Bounds on BLiH⁷⁺ (isosceles triangle with apex angle 120°, R = 0.8 bohr) carried over from other molecules

Two electrons move in the continuum around fixed nuclei: B and Li are each a distance R from H, at an angle of 120°, where R = 0.8. In atomic units Ĥ = h₁ + h₂ + 1/r₁₂, with h = −∇²/2 − 5/r_B − 1/r_H − 3/r_Li. Energies omit the nuclear repulsion, 3/0.8 + 5/0.8 + 15/1.3856 ≈ 20.83. The point group is Cs, with B at (0.54, 0, 0), H at (−0.18, −0.34, 0) and Li at (−0.84, 0.11, 0). How well do certified results for other charges and sizes bound the energy E of its lowest singlet and triplet, with no new integral?

Bounds are rounded outwards (lower ones down, upper ones up), with L/κ and its weighted sum rounded down and the cost of missing charge up. Percentages come from the printed numbers.

Let another molecule have the certified lower bound L, and fit on some of these centres when enlarged κ times. Scaling gives κT − ΣZ/r + 1/r₁₂ ≥ L/κ with its charges Z, where T is the kinetic energy. From a library of solved molecules of comparable charge and size, a linear program picks some, with weights w that use no more repulsion than Ĥ has (Σw ≤ 1), and leave a share t = 1 − Σwκ ≥ 0 of T. If charges totalling z are missing once w is rounded down, they and tT are bounded like a hydrogenic atom, which costs z²/t for singlets and 5z²/(8t) for triplets. Then E is at least Σ wL/κ less that cost. Each row names a molecule, its charges and the centres that it is put on, and κ is the first two centres' distance here over that in the molecule (rounded up if irrational).

singlets of diatomics | L | κ | Z at B | Z at H | Z at Li | L/κ | w
LiHe³⁺ (3, 2) on B, Li | −8.896 | 1.385641/2.5 ≈ 0.55426 | 3 | 0 | 2 | −16.051 | 0.19
BBe⁷⁺ (5, 4) on B, Li | −27.413 | 1.385641/1.5 ≈ 0.92377 | 5 | 0 | 4 | −29.676 | 0.549
CB⁹⁺ (6, 5) on B, H | −51.191 | 0.8/0.6 = 4/3 | 6 | 5 | 0 | −38.394 | 0.139
NB¹⁰⁺ (7, 5) on B, H | −66.436 | 0.8/0.5 = 1.6 | 7 | 5 | 0 | −41.523 | 0.06
N₂¹²⁺ (7, 7) on B, Li | −65.942 | 1.385641/0.8 ≈ 1.73206 | 7 | 0 | 7 | −38.072 | 0.06
weighted sum |  | 299314819/300000000 | 4.989 | 0.995 | 2.996 | −29.4543 | 0.998

With z = 0.011 + 0.005 + 0.004 and t = 685181/300000000, E ≥ −29.4543 − 0.1752 = −29.6295.

singlets of up to three centres | L | κ | Z at B | Z at H | Z at Li | L/κ | w
BeHeH⁵⁺ (4, 1, 2) on B, H, Li | −18.044 | 0.8/1 = 0.8 | 4 | 1 | 2 | −22.555 | 0.118
BeLiH⁶⁺ (4, 1, 3) on B, H, Li | −19.264 | 0.8/1 = 0.8 | 4 | 1 | 3 | −24.080 | 0.645
BHe₂⁷⁺ (5, 2, 2) on B, H, Li | −30.130 | 0.8/0.8 = 1 | 5 | 2 | 2 | −30.130 | 0.118
CB⁹⁺ (6, 5) on B, Li | −40.480 | 1.385641/1.25 ≈ 1.10852 | 6 | 0 | 5 | −36.518 | 0.118
weighted sum |  | 0.85920536 | 4.35 | 0.999 | 2.997 | −26.0576 | 0.999

With z = 0.65 + 0.001 + 0.003 and t = 0.14079464, E ≥ −26.0576 − 3.0379 = −29.0955. From above, the library's best singlet trial function for this shape, that of BeHeH⁵⁺ (4, 1, 2) on B, H, Li, with κ = 0.8, has T ≤ 13.454, 1/r₁₂ ≤ 2.157 and Σ1/r ≥ 7.287 at B, 2.111 at H and 1.196 at Li, so E ≤ 13.454/0.8² + (2.157 − 5·7.287 − 2.111 − 3·1.196)/0.8 ≤ −28.949.

triplets of diatomics | L | κ | Z at B | Z at H | Z at Li | L/κ | w
Li₂⁴⁺ (3, 3) on B, H | −12.860 | 0.8/1.25 = 0.64 | 3 | 3 | 0 | −20.094 | 0.188
Li₂⁴⁺ (3, 3) on B, Li | −11.508 | 1.385641/2 ≈ 0.69283 | 3 | 0 | 3 | −16.611 | 0.124
Be₂⁶⁺ (4, 4) on B, H | −24.146 | 0.8/0.8 = 1 | 4 | 4 | 0 | −24.146 | 0.108
CBe⁸⁺ (6, 4) on B, Li | −33.279 | 1.385641/1.25 ≈ 1.10852 | 6 | 0 | 4 | −30.022 | 0.421
NC¹¹⁺ (7, 6) on B, Li | −54.574 | 1.385641/1 ≈ 1.38565 | 7 | 0 | 6 | −39.386 | 0.156
weighted sum |  | 0.99707924 | 4.986 | 0.996 | 2.992 | −27.2287 | 0.997

With z = 0.014 + 0.004 + 0.008 and t = 0.00292076, E ≥ −27.2287 − 0.1447 = −27.3734.

triplets of up to three centres | L | κ | Z at B | Z at H | Z at Li | L/κ | w
BeHeH⁵⁺ (4, 1, 2) on B, H, Li | −15.130 | 0.8/1 = 0.8 | 4 | 1 | 2 | −18.913 | 0.482
BeLiHe⁷⁺ (4, 2, 3) on B, H, Li | −22.342 | 0.8/0.8 = 1 | 4 | 2 | 3 | −22.342 | 0.258
BHe⁵⁺ (5, 2) on B, Li | −19.284 | 1.385641/1.25 ≈ 1.10852 | 5 | 0 | 2 | −17.397 | 0.011
OB¹¹⁺ (8, 5) on B, Li | −56.676 | 1.385641/1 ≈ 1.38565 | 8 | 0 | 5 | −40.903 | 0.247
weighted sum |  | 0.99804927 | 4.991 | 0.998 | 2.995 | −25.1748 | 0.998

With z = 0.009 + 0.002 + 0.005 and t = 0.00195073, E ≥ −25.1748 − 0.0821 = −25.2569. From above, the library's best triplet trial function for this shape, that of BeHeH⁵⁺ (4, 1, 2) on B, H, Li, with κ = 0.8, has T ≤ 10.479, 1/r₁₂ ≤ 0.718 and Σ1/r ≥ 4.771 at B, 2.388 at H and 2.426 at Li, so E ≤ 10.479/0.8² + (0.718 − 5·4.771 − 2.388 − 3·2.426)/0.8 ≤ −24.630.

Solving this system directly shows the losses. In brackets is each bound's distance from the direct upper bound, relative to the ionization energy (the ion's ground energy, from a separate trial function, less this level's upper bound: −15.953 + 28.967 = 13.014 for ¹A′, −15.953 + 24.785 = 8.832 for ³A′):

spin | direct enclosure | direct, without electron repulsion | carried lower bounds | carried upper bound
singlet | [−28.9672534, −28.9672219] | −31.934 (23%) | −29.6295 (5.1%), −29.0955 (0.99%) | −28.949 (0.14%)
triplet | [−24.785824, −24.785547] | −25.671 (10%) | −27.3734 (29%), −25.2569 (5.3%) | −24.630 (1.8%)

The carried bounds alone put the triplet at least 3.6921 above the singlet.